Ising triangular-lattice fragment of seven spins with a uniform cavity mode

With Pauli matrices X, Y, Z, and no cut-off on the quanta, whose energy is the unit,
H = h + a†a + gV(a + a†), g = 0.2,
h = X₁ + X₂ + X₃ + X₄ + X₅ + X₆ + X₇ − 0.5(Z₁Z₂ + Z₂Z₃ + Z₃Z₄ + Z₄Z₅ + Z₄Z₇ + Z₅Z₆ + Z₅Z₇ + Z₆Z₇),
V = Z₁ + Z₂ + Z₃ + Z₄ + Z₅ + Z₆ + Z₇.
Enclose the lowest energy E.

Bounds, which may include a small safety margin, are rounded outwards (lower ones down, upper ones up). Gaps come from the printed numbers.

h has the lowest level −7.6254. With |A|² = A†A, dropping |a + gV|² leaves h − 0.04V² ≥ −8.439, where
V² = 7 + 2(Z₁Z₂ + Z₁Z₃ + Z₁Z₄ + Z₁Z₅ + Z₁Z₆ + Z₁Z₇ + Z₂Z₃ + Z₂Z₄ + Z₂Z₅ + Z₂Z₆ + Z₂Z₇ + Z₃Z₄ + Z₃Z₅ + Z₃Z₆ + Z₃Z₇ + Z₄Z₅ + Z₄Z₆ + Z₄Z₇ + Z₅Z₆ + Z₅Z₇ + Z₆Z₇).
The bound ignores the commutators
C = [h, V] = −2i(Y₁ + Y₂ + Y₃ + Y₄ + Y₅ + Y₆ + Y₇),
D = [V, C] = −4(X₁ + X₂ + X₃ + X₄ + X₅ + X₆ + X₇),
C†C = 28 + 8(Y₁Y₂ + Y₁Y₃ + Y₁Y₄ + Y₁Y₅ + Y₁Y₆ + Y₁Y₇ + Y₂Y₃ + Y₂Y₄ + Y₂Y₅ + Y₂Y₆ + Y₂Y₇ + Y₃Y₄ + Y₃Y₅ + Y₃Y₆ + Y₃Y₇ + Y₄Y₅ + Y₄Y₆ + Y₄Y₇ + Y₅Y₆ + Y₅Y₇ + Y₆Y₇).

Eigenstates have ⟨[H, Va]⟩ = ⟨(C − V)a − gV²⟩ = 0. Adding cg times this and its adjoint turns the square into |a + g(1 − c)V − gcC|², and leaves h − g²[(1 + c²)V² − c(1 − c)D + c²C†C]. Its lowest level, a lower bound on E for any c, is at least −8.403 at c = 0.05, −8.379 at 0.1, −8.368 at 0.15, −8.369 at 0.2 and −8.383 at 0.25 (near the best of eleven values tried, 60 ms in all). For c = 0.15 the operator is
h − 0.0409V² + 0.0051D − 0.0009C†C = −0.3115 + 0.9796(X₁ + X₂ + X₃ + X₄ + X₅ + X₆ + X₇) − 0.0072(Y₁Y₂ + Y₁Y₃ + Y₁Y₄ + Y₁Y₅ + Y₁Y₆ + Y₁Y₇ + Y₂Y₃ + Y₂Y₄ + Y₂Y₅ + Y₂Y₆ + Y₂Y₇ + Y₃Y₄ + Y₃Y₅ + Y₃Y₆ + Y₃Y₇ + Y₄Y₅ + Y₄Y₆ + Y₄Y₇ + Y₅Y₆ + Y₅Y₇ + Y₆Y₇) − 0.5818(Z₁Z₂ + Z₂Z₃ + Z₃Z₄ + Z₄Z₅ + Z₄Z₇ + Z₅Z₆ + Z₅Z₇ + Z₆Z₇) − 0.0818(Z₁Z₃ + Z₁Z₄ + Z₁Z₅ + Z₁Z₆ + Z₁Z₇ + Z₂Z₄ + Z₂Z₅ + Z₂Z₆ + Z₂Z₇ + Z₃Z₅ + Z₃Z₆ + Z₃Z₇ + Z₄Z₆).

The adiabatic bound works with the coordinate q = (a + a†)/2 instead. The zero-point energy of an oscillator of frequency κ gives a†a ≥ (1 − κ²)q² − (1 − κ)/2, and what is left can be minimized at each q. The lowest level of h + 0.4qV is concave in q, so it lies above its chords, and its slope is at most 2.8 in size. At q = 0, ±0.2, …, ±1.6 it is at least −7.626, −7.739, −8.003, −8.342, −8.723, −9.132, −9.561, −10.007, −10.465. With κ = 0.2 the worst piece is −6.987 − 2.145q + 0.96q² − 0.4, at q ≈ 1.117, so E ≥ −8.586. A finer and wider grid gives −8.583 at κ = 0.2, and a coherent state at q = 1.05 gives E ≤ −8.134.

Ritz gives −7.945 with 1 quantum, −8.096 with 2, −8.207 with 4 and −8.225521 with 8. From below, E ≥ x if every 128×128 pivot Fₙ = h + n − x − (n + 1)g²VFₙ₊₁⁻¹V is positive, where a completed square shows Fₙ ≥ n/2 for large n. With that and Ritz at 21 quanta, E is in [−8.2255774, −8.2255773] (0.4 s). Relative to the shift from h's level (≈ 0.600) the gaps are 36% (square), 24% (commutator) and 60% (adiabatic).

uncertified means | h | V² | D | C†C
lowest level at c = 0 | −7.38 | 26.35 | 20.80 | 10.32
at c = 0.15 | −7.34 | 27.49 | 20.23 | 10.93
Ritz state, with ⟨a†a⟩ ≈ 0.89 | −7.14 | 28.83 | 18.99 | 19.87

As g varies, with the lower bounds on the left:
g | square | commutator (c) | adiabatic (κ) | E | coherent state
0.05 | −7.664 | −7.657 (0.25) | −7.676 (0.9) | [−7.647, −7.646] | −7.625
0.1 | −7.788 | −7.760 (0.25) | −7.826 (0.65) | [−7.720, −7.719] | −7.625
0.15 | −8.026 | −7.971 (0.2) | −8.105 (0.4) | [−7.880, −7.879] | −7.722
0.2 | −8.439 | −8.368 (0.15) | −8.583 (0.2) | [−8.226, −8.225] | −8.134
0.3 | −10.091 | −10.031 (0.1) | −10.387 (0.05) | [−9.930, −9.929] | −9.902
0.4 | −13.014 | −12.970 (0.05) | −13.380 (0.05) | [−12.902, −12.901] | −12.885